Conserved strings in an Ising model with transverse fields on some sites on a trigonal bipyramid

Each site has a spin ½ with Pauli matrices X, Y, Z, and a string is a product of these. Find the lowest eigenvalue E₀, and the next, of
  (a) H = 2Z₁Z₂ + 2Z₁Z₃ + Z₁Z₄ + Z₁Z₅ + 2Z₂Z₃ + Z₂Z₄ + Z₂Z₅ + Z₃Z₄ + Z₃Z₅ − X₄ − X₅
  (b) H = 3Z₁Z₂ + 3Z₁Z₃ + Z₁Z₄ + Z₁Z₅ + 3Z₂Z₃ + Z₂Z₄ + Z₂Z₅ + Z₃Z₄ + Z₃Z₅ − 2X₂
  (c) H = −Z₁Z₂ − Z₁Z₃ − Z₁Z₄ − 2Z₁Z₅ − Z₂Z₃ − Z₂Z₄ − 2Z₂Z₅ − Z₃Z₄ − 2Z₃Z₅ − 4X₂
  (d) H = 4Z₁Z₂ + 4Z₁Z₃ + 4Z₁Z₄ + 4Z₁Z₅ + 4Z₂Z₃ + 4Z₂Z₄ + 4Z₂Z₅ + 4Z₃Z₄ + 4Z₃Z₅ − 3X₅

Lower bounds are rounded down. Percentages come from the rounded numbers as printed.

(a) A sum Σ aP of mutually anticommuting strings squares to Σ a², so it is at least −√(Σ a²). Splitting the terms into such groups,
  −X₄ + Z₁Z₄ ≥ −√(1 + 1) = −√2
  −X₅ + Z₁Z₅ ≥ −√(1 + 1) = −√2
  2Z₁Z₂ + 2Z₁Z₃ + 2Z₂Z₃ + Z₂Z₄ + Z₃Z₄ + Z₂Z₅ + Z₃Z₅ ≥ −10 (term by term)
and E₀ ≥ −10 − 2√2 ≥ −12.8285.

The independent strings q₁ = Z₁Z₂ and q₂ = Z₁Z₃ commute with each other and with every term, so each can be set to ±1. Since Z₂Z₄ = q₁·Z₁Z₄, Z₃Z₄ = q₂·Z₁Z₄, Z₂Z₅ = q₁·Z₁Z₅, Z₃Z₅ = q₂·Z₁Z₅, Z₁Z₂ = q₁, Z₁Z₃ = q₂, Z₂Z₃ = q₁q₂,
  H = 2q₁ + 2q₂ + 2q₁q₂ + (1 + q₁ + q₂)Z₁Z₄ − X₄ + (1 + q₁ + q₂)Z₁Z₅ − X₅.
Here Z₁Z₄ and X₄ anticommute, and Z₁Z₅ and X₅ anticommute, while the two groups commute. In a sector both groups and their product are traceless, so each gives a square root with either sign.

Each row is a sector. Its lowest level is the constant, if any, minus the length of each vector of coefficients.
q₁ q₂ | constant | coefficients of Z₁Z₄, X₄ | coefficients of Z₁Z₅, X₅ | lowest level
+ + | 6 | (3, −1) | (3, −1) | 6 − 2√10 ≈ −0.325
+ − | −2 | (1, −1) | (1, −1) | −2 − 2√2 ≈ −4.828
− + | −2 | (1, −1) | (1, −1) | −2 − 2√2 ≈ −4.828
− − | −2 | (−1, −1) | (−1, −1) | −2 − 2√2 ≈ −4.828

Each choice of the q's and of the roots' signs holds two states. So E₀ = −2 − 2√2 ≈ −4.8284, with six states. The next level is −2, from a positive root in the row (+ −), and the gap is 2√2 ≈ 2.8284. The first bound was 166% too low.

(b) Grouping the terms,
  −2X₂ + 3Z₁Z₂ ≥ −√(4 + 9) = −√13
  3Z₁Z₃ + 3Z₂Z₃ + Z₁Z₄ + Z₂Z₄ + Z₃Z₄ + Z₁Z₅ + Z₂Z₅ + Z₃Z₅ ≥ −12 (term by term)
and E₀ ≥ −12 − √13 ≥ −15.6056.

The independent strings q₁ = Z₁Z₃, q₂ = Z₁Z₄ and q₃ = Z₁Z₅ commute with each other and with every term, so each can be set to ±1. Since Z₂Z₃ = q₁·Z₁Z₂, Z₂Z₄ = q₂·Z₁Z₂, Z₂Z₅ = q₃·Z₁Z₂, Z₁Z₃ = q₁, Z₁Z₄ = q₂, Z₁Z₅ = q₃, Z₃Z₄ = q₁q₂, Z₃Z₅ = q₁q₃,
  H = 3q₁ + q₂ + q₃ + q₁q₂ + q₁q₃ + (3 + 3q₁ + q₂ + q₃)Z₁Z₂ − 2X₂.
Here Z₁Z₂ and X₂ anticommute. In a sector their sum is traceless, and gives a square root with either sign.

q₁ q₂ q₃ | constant | coefficients of Z₁Z₂, X₂ | lowest level
+ + + | 7 | (8, −2) | 7 − 2√17 ≈ −1.246
+ + − | 3 | (6, −2) | 3 − 2√10 ≈ −3.325
+ − + | 3 | (6, −2) | 3 − 2√10 ≈ −3.325
+ − − | −1 | (4, −2) | −1 − 2√5 ≈ −5.472
− + + | −3 | (2, −2) | −3 − 2√2 ≈ −5.828
− + − | −3 | (0, −2) | −5
− − + | −3 | (0, −2) | −5
− − − | −3 | (−2, −2) | −3 − 2√2 ≈ −5.828

Each choice of the q's and of the roots' signs holds two states. So E₀ = −3 − 2√2 ≈ −5.8284, with four states. The next level is −1 − 2√5, and the gap is 2 + 2√2 − 2√5 ≈ 0.3563. The first bound was 168% too low.

(c) Grouping the terms,
  −4X₂ − 2Z₂Z₅ ≥ −√(16 + 4) = −2√5
  −Z₁Z₂ − Z₁Z₃ − Z₂Z₃ − Z₁Z₄ − Z₂Z₄ − Z₃Z₄ − 2Z₁Z₅ − 2Z₃Z₅ ≥ −10 (term by term)
and E₀ ≥ −10 − 2√5 ≥ −14.4722.

As before,
  H = −q₁ − q₂ − 2q₃ − q₁q₂ − 2q₁q₃ + (−1 − q₁ − q₂ − 2q₃)Z₁Z₂ − 4X₂.

q₁ q₂ q₃ | constant | coefficients of Z₁Z₂, X₂ | lowest level
+ + + | −7 | (−5, −4) | −7 − √41 ≈ −13.403
+ + − | 1 | (−1, −4) | 1 − √17 ≈ −3.123
+ − + | −3 | (−3, −4) | −8
+ − − | 5 | (1, −4) | 5 − √17 ≈ 0.877
− + + | 1 | (−3, −4) | −4
− + − | 1 | (1, −4) | 1 − √17 ≈ −3.123
− − + | 1 | (−1, −4) | 1 − √17 ≈ −3.123
− − − | 1 | (3, −4) | −4

Each choice of the q's and of the roots' signs holds two states. So E₀ = −7 − √41 ≈ −13.4031, with two states. The next level is −8, and the gap is −1 + √41 ≈ 5.4031. The first bound was 8.0% too low.

(d) Grouping the terms,
  −3X₅ + 4Z₁Z₅ ≥ −√(9 + 16) = −5
  4Z₁Z₂ + 4Z₁Z₃ + 4Z₂Z₃ + 4Z₁Z₄ + 4Z₂Z₄ + 4Z₃Z₄ + 4Z₂Z₅ + 4Z₃Z₅ ≥ −32 (term by term)
and E₀ ≥ −37.

The independent strings q₁ = Z₁Z₂, q₂ = Z₁Z₃ and q₃ = Z₁Z₄ commute with each other and with every term, so each can be set to ±1. Since Z₂Z₅ = q₁·Z₁Z₅, Z₃Z₅ = q₂·Z₁Z₅, Z₁Z₂ = q₁, Z₁Z₃ = q₂, Z₁Z₄ = q₃, Z₂Z₃ = q₁q₂, Z₂Z₄ = q₁q₃, Z₃Z₄ = q₂q₃,
  H = 4q₁ + 4q₂ + 4q₃ + 4q₁q₂ + 4q₁q₃ + 4q₂q₃ + (4 + 4q₁ + 4q₂)Z₁Z₅ − 3X₅.
Here Z₁Z₅ and X₅ anticommute. In a sector their sum is traceless, and gives a square root with either sign.

q₁ q₂ q₃ | constant | coefficients of Z₁Z₅, X₅ | lowest level
+ + + | 24 | (12, −3) | 24 − 3√17 ≈ 11.631
+ + − | 0 | (12, −3) | −3√17 ≈ −12.369
+ − + | 0 | (4, −3) | −5
+ − − | −8 | (4, −3) | −13
− + + | 0 | (4, −3) | −5
− + − | −8 | (4, −3) | −13
− − + | −8 | (−4, −3) | −13
− − − | 0 | (−4, −3) | −5

Each choice of the q's and of the roots' signs holds two states. So E₀ = −13, with six states. The next level is −3√17, and the gap is 13 − 3√17 ≈ 0.6307. The first bound was 185% too low.